BeC₃²¹⁺ as a trapezoid: a two-sided bound from Temple's inequality, with the next level bounded by Sturmians

An electron moves around these fixed nuclei, with positions (x, y, z) in bohr:
  1: charge 4 at (−0.106, 0.121, 0)
  2: charge 6 at (−0.106, −0.079, 0)
  3: charge 6 at (0.068, 0.221, 0)
  4: charge 6 at (0.068, −0.179, 0)
E is the ground-state energy. In atomic units, without the constant repulsion between the nuclei, H = −∇²/2 + V, where V is the sum over the nuclei of −(charge)/(distance from the nucleus). Write Δ for ∇².
A variational calculation with many Gaussians gives E ≈ −85.63 (computed). It guides the search, but the proof does not rely on it. The task is to bound E from both sides, without a basis set. Proved bounds are rounded outwards at each step, and the window comes from the printed bounds.

Let E₁ be the next level among states that are even in z, as the lowest one is. On these states (H − E)(H − E₁) ≥ 0, as no level lies between. For a trial state with mean ⟨H⟩ < E₁ and variance σ² = ⟨H²⟩ − ⟨H⟩², that gives
  ⟨H⟩ − σ²/(E₁ − ⟨H⟩) ≤ E ≤ ⟨H⟩ (Temple's inequality).
E₁ may be replaced by a proved lower bound that is still above ⟨H⟩, but not by a variational estimate, which is too high. So first bound E₁ from below.

Let T = (k² − ∇²)/2. By the Birman–Schwinger principle, H has as many levels below −k²/2 as −kT⁻¹V has eigenvalues above k. For one nucleus of charge Z, that operator's eigenvalues are Z/n, and its eigenfunctions are the Sturmians of shell n, which are hydrogen-like orbitals that all have the exponent k. Keep the shells n ≤ N on each nucleus, and raise its other eigenvalues to Z/(N + 1). In the inner product ⟨f|T|g⟩, that gives
  −kT⁻¹V ≤ C + F,
where the number C is the sum of Z/(N + 1) over the nuclei, and F is the sum of Z(1/n − 1/(N + 1)) times the projection on each shell that is kept. F has finite rank, so its eigenvalues are those of a small matrix of the Sturmians' overlaps. These are polynomials times exponentials, such as (1 + kR) exp(−kR) for two 1s Sturmians a distance R apart. If C plus F's second largest eigenvalue on these states is at most k, then E₁ ≥ −k²/2. Here are the smallest such k, rounded up, as shells are added:
  N | size of the matrix | C | k | F's two largest eigenvalues | −k²/2, rounded down
  1 | 4 | 11.000 | 14.2 | 3.894, 3.113 | −100.9
  2 | 16 | 7.333 | 12 | 6.641, 4.566 | −72.0
  3 | 40 | 5.500 | 11.4 | 8.522, 5.835 | −65.0
At k = 11.4, the condition was verified in interval arithmetic, which proves E₁ ≥ −65.

Terms that are alike share a coefficient, and are written as sums:
  Σ is over all the nuclei
  Σ_A is over nucleus 1
  Σ_B is over nucleus 2
  Σ_C is over nucleus 3
  Σ_K is over the pair (1, 2), 0.20 apart
  Σ_L is over the pair (1, 3), 0.20 apart
  Σ_M is over the pair (2, 4), 0.20 apart
  Σ_N is over the pair (3, 4), 0.40 apart
Inside a sum, a is the electron's distance from the first nucleus and b from the second. So |∇a| = 1 and Δa = 2/a, and c = ∇a·∇b is the cosine of the angle between the directions to the two nuclei. Also r² = x² + y² + z².

Now take ψ = P, with P a combination of Slater-like functions, so that Hψ = VP − ΔP/2. The variance is the mean square of Hψ/ψ − ⟨H⟩, the deviation of the local energy. The tables of regions show where that is large, but do not steer the search. Each round scans a fixed list of functions, with exponents and constants sized from the variational calculation, skipping any that are nearly combinations of those in use. Of the candidates that do not raise ⟨H⟩ too far, it keeps the one that gives the least σ². The others shown are sampled afterwards, favouring a low σ² or ⟨H⟩ but leaving out near-ties with the one kept. These rounds are only computed, and the last state is then treated rigorously.

Using the computed E, draw an exponent at random near 0.9√(−2E), and round it. Start with equal orbitals on all the nuclei, P = Σ(exp(−12a)).
Then ⟨H⟩ ≈ −79.8 and σ² ≈ 2500. Temple's correction is about 2500/15 ≈ 170.

Round 1. The variance comes from these regions:
  region | probability | share of σ² | mean deviation there
  within 0.05 of nucleus 1 | 2% | 33% | 120
  within 0.05 of nucleus 2 | 3% | 13% | 60
  within 0.05 of nucleus 3 | 2% | 20% | 100
  within 0.05 of nucleus 4 | 2% | 19% | 100
  in between | 89% | 15% | −10
  over 0.3 from every nucleus | 2% | under 0.5% | −11
Some of the candidates have these Laplacians:
  f = Σ_N((a + b) exp(−6a − 6b)), Δf = Σ_N((2/a + 2/b − 48 − 12a/b − 12b/a + 72a + 72b − 24c + 72ac + 72bc) exp(−6a − 6b)).
  f = exp(−12√(0.1 + r²)), Δf = (144r²/(0.1 + r²) + 12r²/((0.1 + r²)√(0.1 + r²)) − 36/√(0.1 + r²)) exp(−12√(0.1 + r²)).
  f = Σ_K(ab exp(−10a − 10b)), Δf = Σ_K((2a/b + 2b/a − 20a(2 + c) − 20b(2 + c) + 2c + 200ab(1 + c)) exp(−10a − 10b)).
  f = Σ_M((a − b)² exp(−6a − 6b)), Δf = Σ_M((4(a − b)/a − 12(a − b)²/a − 4(a − b)/b − 12(a − b)²/b + 4(1 − c) + 72(1 + c)(a − b)²) exp(−6a − 6b)).
  f = exp(−12√(0.03 + r²)), Δf = (144r²/(0.03 + r²) + 12r²/((0.03 + r²)√(0.03 + r²)) − 36/√(0.03 + r²)) exp(−12√(0.03 + r²)).
  f = Σ_K((a − b)² exp(−6a − 6b)), Δf = Σ_K((4(a − b)/a − 12(a − b)²/a − 4(a − b)/b − 12(a − b)²/b + 4(1 − c) + 72(1 + c)(a − b)²) exp(−6a − 6b)).
With the coefficients that minimize σ² for each of the 90 candidates, the results include:
  function | its coefficient | ⟨H⟩ | σ²
  Σ_N((a + b) exp(−6a − 6b)) | 40 | −80.68 | 226
  exp(−12√(0.1 + r²)) | 56 | −84.06 | 158
  Σ_K(ab exp(−10a − 10b)) | 280 | −83.20 | 633
  Σ_M((a − b)² exp(−6a − 6b)) | −29 | −80.27 | 1960
  exp(−12√(0.03 + r²)) | 12 | −84.22 | 235
  Σ_K((a − b)² exp(−6a − 6b)) | −32 | −80.31 | 1720
Keep exp(−12√(0.1 + r²)). Rounded, P = Σ(exp(−12a)) + 60 exp(−12√(0.1 + r²)).
Then ⟨H⟩ ≈ −84.0 and σ² ≈ 160. Temple's correction is about 160/19 ≈ 8.4.

Round 2. The variance comes from these regions:
  region | probability | share of σ² | mean deviation there
  within 0.05 of nucleus 1 | 1% | 12% | 17
  within 0.05 of nucleus 2 | 1% | 16% | −39
  within 0.05 of nucleus 3 | 1% | 3% | 4
  within 0.05 of nucleus 4 | 1% | 2% | −12
  in between | 91% | 63% | within ±0.5
  over 0.3 from every nucleus | 5% | 4% | 11
Some of the candidates have these Laplacians:
  f = Σ_L(exp(−12a − 6b)), Δf = Σ_L((−24/a − 12/b + 180 + 144c) exp(−12a − 6b)).
  f = Σ_L((a − b)² exp(−6a − 6b)), Δf = Σ_L((4(a − b)/a − 12(a − b)²/a − 4(a − b)/b − 12(a − b)²/b + 4(1 − c) + 72(1 + c)(a − b)²) exp(−6a − 6b)).
  f = Σ_L(ab exp(−10a − 10b)), Δf = Σ_L((2a/b + 2b/a − 20a(2 + c) − 20b(2 + c) + 2c + 200ab(1 + c)) exp(−10a − 10b)).
  f = Σ_M(exp(−6a − 6b)), Δf = Σ_M((−12/a − 12/b + 72 + 72c) exp(−6a − 6b)).
With the coefficients that minimize σ² for each of the 89 candidates, the results include:
  function | its coefficient | ⟨H⟩ | σ²
  Σ_L(exp(−12a − 6b)) | −0.72 | −84.10 | 149
  Σ_L((a − b)² exp(−6a − 6b)) | −24 | −84.42 | 108
  Σ_K((a − b)² exp(−6a − 6b)) | −6.2 | −84.08 | 156
  Σ_L(ab exp(−10a − 10b)) | 130 | −84.22 | 109
  Σ_M(exp(−6a − 6b)) | 4.8 | −84.70 | 80.2
Keep Σ_M(exp(−6a − 6b)). Rounded, P = Σ(exp(−12a)) + 60 exp(−12√(0.1 + r²)) + 5 Σ_M(exp(−6a − 6b)).
Then ⟨H⟩ ≈ −84.7 and σ² ≈ 81. Temple's correction is about 81/20 ≈ 4.1.

Round 3. The variance comes from these regions:
  region | probability | share of σ² | mean deviation there
  within 0.05 of nucleus 1 | 1% | 7% | 2
  within 0.05 of nucleus 2 | 2% | 13% | −19
  within 0.05 of nucleus 3 | under 0.5% | 3% | −4
  within 0.05 of nucleus 4 | 2% | 1% | 4
  in between | 91% | 72% | within ±0.5
  over 0.3 from every nucleus | 4% | 4% | 9
Some of the candidates have these Laplacians:
  f = Σ_B(exp(−12a)), Δf = Σ_B((144 − 24/a) exp(−12a)).
  f = Σ_N(exp(−12a)/(0.5 + b)), Δf = Σ_N((−24/(a(0.5 + b)) + 144/(0.5 + b) − 2/(b(0.5 + b)²) + 24c/(0.5 + b)² + 2/(0.5 + b)³) exp(−12a)).
  f = Σ_A(a² exp(−12a)), Δf = Σ_A((6 − 72a + 144a²) exp(−12a)).
  f = Σ_C(a² exp(−12a)), Δf = Σ_C((6 − 72a + 144a²) exp(−12a)).
  f = Σ_K(exp(−6a − 6b)), Δf = Σ_K((−12/a − 12/b + 72 + 72c) exp(−6a − 6b)).
With the coefficients that minimize σ² for each of the 88 candidates, the results include:
  function | its coefficient | ⟨H⟩ | σ²
  Σ_B(exp(−12a)) | 0.63 | −84.85 | 64.8
  Σ_L((a − b)² exp(−6a − 6b)) | −20 | −84.83 | 63.3
  Σ_N(exp(−12a)/(0.5 + b)) | no gain (meaning under about 1%)
  Σ_A(a² exp(−12a)) | −9.3 | −84.69 | 79.2
  Σ_C(a² exp(−12a)) | −9.2 | −84.71 | 78.8
  Σ_K(exp(−6a − 6b)) | 3.6 | −85.16 | 51.2
Keep Σ_K(exp(−6a − 6b)). Rounded, P = Σ(exp(−12a)) + 60 exp(−12√(0.1 + r²)) + 7 Σ_M(exp(−6a − 6b)) + 4 Σ_K(exp(−6a − 6b)).
Then ⟨H⟩ ≈ −85.2 and σ² ≈ 52. Temple's correction is about 52/20 ≈ 2.6.

Round 4. The variance comes from these regions:
  region | probability | share of σ² | mean deviation there
  within 0.05 of nucleus 1 | 1% | 26% | 20
  within 0.05 of nucleus 2 | 3% | 6% | −9
  within 0.05 of nucleus 3 | under 0.5% | 4% | −23
  within 0.05 of nucleus 4 | 2% | 1% | −1
  in between | 91% | 59% | within ±0.5
  over 0.3 from every nucleus | 3% | 4% | 7
Some of the candidates have these Laplacians:
  f = Σ_A(a² exp(−40a)), Δf = Σ_A((6 − 240a + 1600a²) exp(−40a)).
  f = Σ_M((a² − b²) exp(−40a)), Δf = Σ_M((−240a + 80b²/a + 1600a² − 1600b² + 160bc) exp(−40a)).
  f = Σ_K(exp(−12a)/(0.5 + b)), Δf = Σ_K((−24/(a(0.5 + b)) + 144/(0.5 + b) − 2/(b(0.5 + b)²) + 24c/(0.5 + b)² + 2/(0.5 + b)³) exp(−12a)).
  f = Σ_L((a − b) exp(−12a)), Δf = Σ_L((2/a − 2/b − 48 + 24b/a + 144a − 144b + 24c) exp(−12a)).
  f = Σ_L(exp(−2.4a − 9.6b)), Δf = Σ_L((−4.8/a − 19.2/b + 5.76(17 + 8c)) exp(−2.4a − 9.6b)).
With the coefficients that minimize σ² for each of the 87 candidates, the results include:
  function | its coefficient | ⟨H⟩ | σ²
  Σ_A(a² exp(−40a)) | 190 | −85.20 | 46.1
  Σ_M((a² − b²) exp(−40a)) | −2.0 | −85.15 | 49.6
  Σ_K(exp(−12a)/(0.5 + b)) | −0.50 | −85.27 | 30.5
  Σ_L((a − b) exp(−12a)) | 2.8 | −85.42 | 21.5
  Σ_L(exp(−2.4a − 9.6b)) | 2.1 | −85.43 | 39.2
Keep Σ_L((a − b) exp(−12a)). Rounded, P = Σ(exp(−12a)) + 43 exp(−12√(0.1 + r²)) + 5 Σ_M(exp(−6a − 6b)) + 4 Σ_K(exp(−6a − 6b)) + 3 Σ_L((a − b) exp(−12a)).
Then ⟨H⟩ ≈ −85.4 and σ² ≈ 22. Temple's correction is about 22/20 ≈ 1.1.

Round 5. The variance comes from these regions:
  region | probability | share of σ² | mean deviation there
  within 0.05 of nucleus 1 | 1% | 6% | −4
  within 0.05 of nucleus 2 | 3% | 2% | −0.7
  within 0.05 of nucleus 3 | under 0.5% | 8% | −4
  within 0.05 of nucleus 4 | 2% | 6% | 5
  in between | 91% | 72% | −0.2
  over 0.3 from every nucleus | 3% | 6% | 6
Some of the candidates have these Laplacians:
  f = Σ_M(exp(−12a)/(0.2 + b)), Δf = Σ_M((−24/(a(0.2 + b)) + 144/(0.2 + b) − 2/(b(0.2 + b)²) + 24c/(0.2 + b)² + 2/(0.2 + b)³) exp(−12a)).
  f = Σ_L(exp(−10a − 10b)), Δf = Σ_L((−20/a − 20/b + 200 + 200c) exp(−10a − 10b)).
  f = Σ_L(ab exp(−6a − 6b)), Δf = Σ_L((2a/b + 2b/a − 12a(2 + c) − 12b(2 + c) + 2c + 72ab(1 + c)) exp(−6a − 6b)).
With the coefficients that minimize σ² for each of the 86 candidates, the results include:
  function | its coefficient | ⟨H⟩ | σ²
  Σ_M(exp(−12a)/(0.2 + b)) | no gain
  Σ_L(exp(−2.4a − 9.6b)) | 0.54 | −85.48 | 20.0
  Σ_L(exp(−10a − 10b)) | 1.4 | −85.48 | 18.1
  Σ_L(ab exp(−6a − 6b)) | −7.9 | −85.42 | 21.0
Keep Σ_L(exp(−10a − 10b)). Rounded, P = Σ(exp(−12a)) + 50 exp(−12√(0.1 + r²)) + 5 Σ_M(exp(−6a − 6b)) + 4.4 Σ_K(exp(−6a − 6b)) + 3 Σ_L((a − b) exp(−12a)) + 1.4 Σ_L(exp(−10a − 10b)).
Then ⟨H⟩ ≈ −85.47 and σ² ≈ 19. Temple's correction is about 19/20 ≈ 0.95.

Round 6. The variance comes from these regions:
  region | probability | share of σ² | mean deviation there
  within 0.05 of nucleus 1 | 1% | 3% | 3
  within 0.05 of nucleus 2 | 3% | 4% | −4
  within 0.05 of nucleus 3 | under 0.5% | 9% | −1
  within 0.05 of nucleus 4 | 1% | 2% | within ±0.5
  in between | 92% | 73% | −0.1
  over 0.3 from every nucleus | 3% | 9% | 7
Some of the candidates have these Laplacians:
  f = Σ_K(exp(−9.6a − 2.4b)), Δf = Σ_K((−19.2/a − 4.8/b + 5.76(17 + 8c)) exp(−9.6a − 2.4b)).
  f = Σ_L((b² − a²) exp(−20b)), Δf = Σ_L((40a²/b − 120b − 400a² + 80ac + 400b²) exp(−20b)).
With the coefficients that minimize σ² for each of the 85 candidates, the results include:
  function | its coefficient | ⟨H⟩ | σ²
  Σ_K(exp(−9.6a − 2.4b)) | no gain
  Σ_L(ab exp(−10a − 10b)) | 90 | −85.54 | 13.6
  Σ_N(exp(−12a)/(0.5 + b)) | no gain
  Σ_L((b² − a²) exp(−20b)) | 3.3 | −85.49 | 15.8
Keep Σ_L(ab exp(−10a − 10b)). Rounded, P = Σ(exp(−12a)) + 40 exp(−12√(0.1 + r²)) + 4.6 Σ_M(exp(−6a − 6b)) + 3.8 Σ_K(exp(−6a − 6b)) + 2.4 Σ_L((a − b) exp(−12a)) + 1.8 Σ_L(exp(−10a − 10b)) + 90 Σ_L(ab exp(−10a − 10b)).
Then ⟨H⟩ ≈ −85.55 and σ² ≈ 14. Temple's correction is about 14/21 ≈ 0.67.
One more round still finds a gain, but only six rounds were planned, so stop here.

For the last state kept, integration with interval arithmetic on boxes, with separate bounds at the nuclei and far away, gives −85.581 ≤ ⟨H⟩ ≤ −85.514 and σ² ≤ 14.1. Temple's correction is at most 14.1/20.5 ≤ 0.688, which proves −86.269 ≤ E ≤ −85.514, a window of 0.76.